Ising model on the triangular bilayer, with J₁, J₁′, J₄ and J₄′

The infinite triangular bilayer consists of the integer points (x, y, z) with z = 0 or 1, with metric R² = x² + xy + y² + z². Each site has a spin σ = ±1, and H = Σ J σᵢσⱼ, counting each pair once, with couplings labelled by symmetry class.

class | R² | example | pairs per site
1 | 1 | (0,0,0) to (1,0,0), Δz = 0 | 3
1′ | 1 | (0,0,0) to (0,0,1), Δz = ±1 | 1/2
4 | 4 | (0,0,0) to (2,0,0), Δz = 0 | 3
4′ | 4 | (0,0,0) to (1,1,1), Δz = ±1 | 3

Bound the ground-state energy per site, E₀, for (J₁, J₁′, J₄, J₄′) = (−5, 5, 5, −4), (6, −6, 1, 1), (6, 7, 1, −1), (5, −3, 2, 1) and (−8, 1, 8, 6).

With spatial averages C = ⟨σᵢσⱼ⟩, the energy per site is E = 3J₁C₁ + (1/2)J₁′C₁′ + 3J₄C₄ + 3J₄′C₄′. An inequality that holds in every state of a small cluster can be averaged over all the cluster's symmetry images. That makes it a linear constraint on these moments in any configuration, periodic or not. Below, a, b, c, … are the values on a cluster's sites, in order, and brackets give the classes of their pairs. Each step adds a constraint that the last optimum violates, and minimizes E again. The steps were picked from a wider search, with the final certificate known.

For (−5, 5, 5, −4), E = −15C₁ + (5/2)C₁′ + 15C₄ − 12C₄′. Term by term, E ≥ −89/2 at the moments (C₁, C₁′, C₄, C₄′) = (1, −1, −1, 1).
On the straight row a (0,0,0), b (1,0,0), c (2,0,0) [ab, bc in class 1; ac in 4], ⟨(a−b+c)²⟩ = 3 − 4C₁ + 2C₄ ≥ 1, as the sum is odd, so L₁ = 1 − 2C₁ + C₄ ≥ 0. It was −2 at the last optimum; now linear programming gives E ≥ −59/2 at (0, −1, −1, 1).
On the equilateral triangle a (0,0,0), b (2,0,0), c (0,2,0) [all pairs in class 4], (a+b+c)² ≥ 1 gives L₂ = 1 + 3C₄ ≥ 0. It was −2; now E ≥ −49/2 at (1/3, −1, −1/3, 1).
On the tetrahedron a (0,0,0), b (2,−1,1), c (1,1,0), d (0,0,1) [da in 1′; ab, bc, cd in 4′], one of a = b, b = c, c = d, d ≠ a must fail. Their failure rates obey 3(1 − C₄′)/2 + (1 + C₁′)/2 ≥ 1, or L₃ = 2 + C₁′ − 3C₄′ ≥ 0. It was −2; now E ≥ −39/2 at (1/3, 1, −1/3, 1).
On a (0,0,0), b (1,0,0), c (2,0,0), d (0,1,1) [ab, bc in 1; ad, bd in a further class 2, with R² = 2; ac in 4; cd in 4′], ⟨(a−b+2c−d)²⟩ = 7 − 6C₁ + 4C₄ − 4C₄′ ≥ 1, so L₄ = 3 − 3C₁ + 2C₄ − 2C₄′ ≥ 0. It was −2/3; now E ≥ −18 at (1/3, 0, −1/3, 2/3).
On a (−1,0,0), b (0,0,0), c (1,0,0), d (0,−1,1), e (0,1,1) [ab, bc in 1; ad, bd, be, ce in 2; ac, de in 4; ae, cd in 4′], ⟨(b+d+e−a−c)²⟩ = 5 − 4C₁ + 4C₄ − 4C₄′ ≥ 1, so L₅ = 1 − C₁ + C₄ − C₄′ ≥ 0. It was −1/3; now E ≥ −33/2 at (1/3, −1, −1/3, 1/3).
The certificate is E + 33/2 = (21/4)L₁ + (7/4)L₂ + (5/2)L₃ + (9/2)L₅, in which no term is negative. From above, a search of periodic cells suggests σ = −1 only where y + 2z ≡ 0, 1 mod 4 (8-site cell). Per cell 8 of 24, 4 of 4, 16 of 24 and 8 of 24 pairs are antiparallel, which matches the optimum, so E₀ = −33/2.
Relative to the ordering energy (a uniformly random configuration’s energy minus this one’s), 33/2, the gap went 170%, 79%, 48%, 18%, 9.1%, 0, and dropping one constraint reopens it to 12% (L₁), 6.1% (L₂) or 9.1% (L₅). Dropping just L₃ costs nothing. For general couplings the multipliers are (3J₁′ + 6J₄′ − 6J₁)/4 on L₁, (2J₁ + J₁′ + 4J₄ + 2J₄′)/4 on L₂, J₁′/2 on L₃ and (−3J₁′ − 6J₄′)/2 on L₅. Varying J₁′ alone, the proof holds for 0 ≤ J₁′ ≤ 8.

For (6, −6, 1, 1), E = 18C₁ − 3C₁′ + 3C₄ + 3C₄′. With L₁ to L₅, E ≥ −25 at (−1, 1, −1/3, −1).
On (0,0,0), (1,0,0), (0,1,0) [all pairs in class 1], (a+b+c)² ≥ 1 gives L₆ = 1 + 3C₁ ≥ 0. It was −2; now E ≥ −13 at (−1/3, 1, −1/3, −1).
On the tetrahedron a (0,0,1), b (0,0,0), c (2,−1,1), d (1,1,0) [ab in 1′; bc, cd, da in 4′], one of a = b, b ≠ c, c ≠ d, d ≠ a must fail. Their failure rates obey (1 − C₁′)/2 + 3(1 + C₄′)/2 ≥ 1, or L₇ = 2 − C₁′ + 3C₄′ ≥ 0. It was −2; now E ≥ −11 at (−1/3, 1, −1/3, −1/3).
On a (−1,0,0), b (0,0,0), c (1,0,0), d (0,1,0), e (0,−1,1), f (1,0,1) [ab, bc, bd, cd in 1; cf in 1′; ae, be, bf, df in 2; ad, ef in a further class 3, with R² = 3; ac in 4; ce in 4′; af, de in a further class 5, with R² = 5], ⟨(a+b+2c+d+e−f)²⟩ = 9 + 12C₁ − 4C₁′ + 4C₄ + 4C₄′ ≥ 1, so L₈ = 2 + 3C₁ − C₁′ + C₄ + C₄′ ≥ 0. It was −2/3; now E ≥ −9 at (−1/3, 1, −1/3, 1/3).
The certificate is E + 9 = 3L₆ + 3L₈. Take σ = −1 only where x − y ≡ 0, 1 mod 4 (8-site cell). Per cell 16 of 24, 0 of 4, 16 of 24 and 8 of 24 pairs are antiparallel, which matches the optimum, so E₀ = −9.
Relative to the ordering energy, 9, the gap went 178%, 44%, 22%, 0, and dropping one constraint reopens it to 67% (L₆) or 22% (L₈). The simpler choice of σ = −1 only at (0,0,0), (0,1,0), (1,0,1), with periods (1,1,0), (−1,2,0) (6-site cell) has moments (−1/3, −1, −1/3, −1), so the certificate's nonzero term is L₈ = 2/3, and it lies 3·(2/3) = 2 above the lower bound.

For (6, 7, 1, −1), E = 18C₁ + (7/2)C₁′ + 3C₄ − 3C₄′. With L₁ to L₈, E ≥ −23/2 at (−1/3, −1, −1/3, 1/3).
On the sites of L₈, ⟨(a+b+2c+d−e+f)²⟩ = 9 + 12C₁ + 4C₁′ + 4C₄ − 4C₄′ ≥ 1, so L₉ = 2 + 3C₁ + C₁′ + C₄ − C₄′ ≥ 0. It was −2/3; now E ≥ −19/2 at (−1/3, −1, −1/3, −1/3).
The certificate is E + 19/2 = 3L₆ + 3L₉ + (1/2)(1 + C₁′). Take σ = −1 only where x − y + 2z ≡ 0, 1 mod 4 (8-site cell). Per cell 16 of 24, 4 of 4, 16 of 24 and 16 of 24 pairs are antiparallel, which matches the optimum, so E₀ = −19/2.
Relative to the ordering energy, 19/2, the gap went 21%, 0, and dropping one constraint reopens it to 63% (L₆) or 21% (L₉). For general couplings the multipliers are J₄ + J₄′ on L₂, J₁ + 3J₄′ on L₆, −3J₄′ on L₉ and (J₁′ + 6J₄′)/2 on (1 + C₁′). Varying J₁′ alone, the proof holds for J₁′ ≥ 6.

For (5, −3, 2, 1), E = 15C₁ − (3/2)C₁′ + 6C₄ + 3C₄′. With L₁ to L₉, E ≥ −9 at (−1/3, 0, −1/3, −2/3).
On a (1,−1,0), b (2,−1,0), c (0,0,0), d (1,0,0), e (2,0,0), f (0,1,0), g (1,1,0), k (0,0,1), l (0,1,1), add these lines, whose means follow the arrows:
  2(cd + df) + ac + ad + bd + cf + de + dg + fg + kl → 12C₁
  −2(ck + fl) → −4C₁′
  bf + ce → 2C₄
  2(al + gk) + bk + el → 6C₄′
  ae + bg − (af + cg) → 0, in class 3
Over 2⁹ states the least sum is −8, so L₁₀ = 4 + 6C₁ − 2C₁′ + C₄ + 3C₄′ ≥ 0. It was −1/3; now E ≥ −53/6 at (−1/3, −1/3, −1/3, −7/9).
The certificate is E + 53/6 = (11/6)L₂ + 4L₆ + (1/2)L₇ + (1/2)L₁₀. Take σ = −1 only at (0,0,0), (1,0,0), (0,2,0), (0,0,1), (2,0,1), (0,1,1), with periods (1,1,0), (3,−3,0) (12-site cell). Per cell 24 of 36, 4 of 6, 24 of 36 and 32 of 36 pairs are antiparallel, which matches the optimum, so E₀ = −53/6.
Relative to the ordering energy, 53/6, the gap went 1.9%, 0, and dropping one constraint reopens it to 42% (L₂), 23% (L₆), 1.9% (L₇) or 1.9% (L₁₀). As C₁′ = −1/3 + (1/3)L₂ + 2L₆ + L₇ − L₁₀, any configuration within ε of E₀ has −1/3 − 2ε ≤ C₁′ ≤ −1/3 + 2ε.

For (−8, 1, 8, 6), E = −24C₁ + (1/2)C₁′ + 24C₄ + 18C₄′. With L₁ to L₁₀, E ≥ −69/2 at (1/3, −1, −1/3, −1).
On a (1,1,1), b (0,1,1), c (2,0,0), d (0,0,0) [ab in 1; cd in 4; bc, da in 4′], one of a = b, b ≠ c, c ≠ d, d ≠ a must fail. Their failure rates obey (1 − C₁)/2 + 2(1 + C₄′)/2 + (1 + C₄)/2 ≥ 1, or L₁₁ = 2 − C₁ + C₄ + 2C₄′ ≥ 0. It was −2/3; now E ≥ −57/2 at (1/3, −1, −1/3, −2/3).
On the tetrahedron a (0,0,0), b (0,1,0), c (0,1,1), d (2,0,0) [ab in 1; bc in 1′; da in 4; cd in 4′], one of a = b, b ≠ c, c ≠ d, d ≠ a must fail. Their failure rates obey (1 − C₁)/2 + (1 + C₁′)/2 + (1 + C₄′)/2 + (1 + C₄)/2 ≥ 1, or L₁₂ = 2 − C₁ + C₁′ + C₄ + C₄′ ≥ 0. It was −1/3; now E ≥ −85/3 at (1/3, −2/3, −1/3, −2/3).
On the sites of L₅, ⟨(a−b+c+d+e)²⟩ = 5 − 4C₁ + 4C₄ + 4C₄′ ≥ 1, so L₁₃ = 1 − C₁ + C₄ + C₄′ ≥ 0. It was −1/3; now E ≥ −45/2 at (1/3, −1, −1/3, −1/3).
On a (0,0,0), b (1,0,0), c (2,0,0), d (0,1,0), e (1,1,0), f (0,2,0), g (1,0,1) [ab, ad, bc, bd, be, ce, de, df, ef in 1; bg in 1′; ag, cg, dg, eg in 2; ae, bf, cd in 3; ac, af, cf in 4; fg in 4′], ⟨(a+b+c−d−e+2f+2g)²⟩ = 13 − 10C₁ + 4C₁′ + 10C₄ + 8C₄′ ≥ 1, so L₁₄ = 6 − 5C₁ + 2C₁′ + 5C₄ + 4C₄′ ≥ 0. It was −2/3; now E ≥ −67/3 at (1/3, −2/3, −1/3, −1/3).
On a cluster of 15 sites, optimized weights (not listed), checked on all 2¹⁵ states, give L₁₅ = 51 − 60C₁ + 4C₁′ + 59C₄ + 46C₄′ ≥ 0. It was −20/3; now E ≥ −43/2 at (1/3, 1, −1/3, −1/3).
The certificate is E + 43/2 = (6/23)L₁ + (5/23)L₂ + (9/23)L₁₅ + (49/46)(1 − C₁′). Take σ = −1 only where y ≡ 0, 1 mod 4 (8-site cell). Per cell 8 of 24, 0 of 4, 16 of 24 and 16 of 24 pairs are antiparallel, which matches the optimum, so E₀ = −43/2.
Relative to the ordering energy, 43/2, the gap went 60%, 33%, 32%, 4.7%, 3.9%, 0, and dropping one constraint reopens it to 0.70% (L₁), 1.9% (L₂) or 3.9% (L₁₅). As C₄′ = −1/3 − (15/23)L₁ − (29/138)L₂ + (1/46)L₁₅ + (2/23)(1 − C₁′), any configuration within ε of E₀ has −1/3 − (5/2)ε ≤ C₄′ ≤ −1/3 + (4/49)ε.

The searches whose results were kept took 2 s.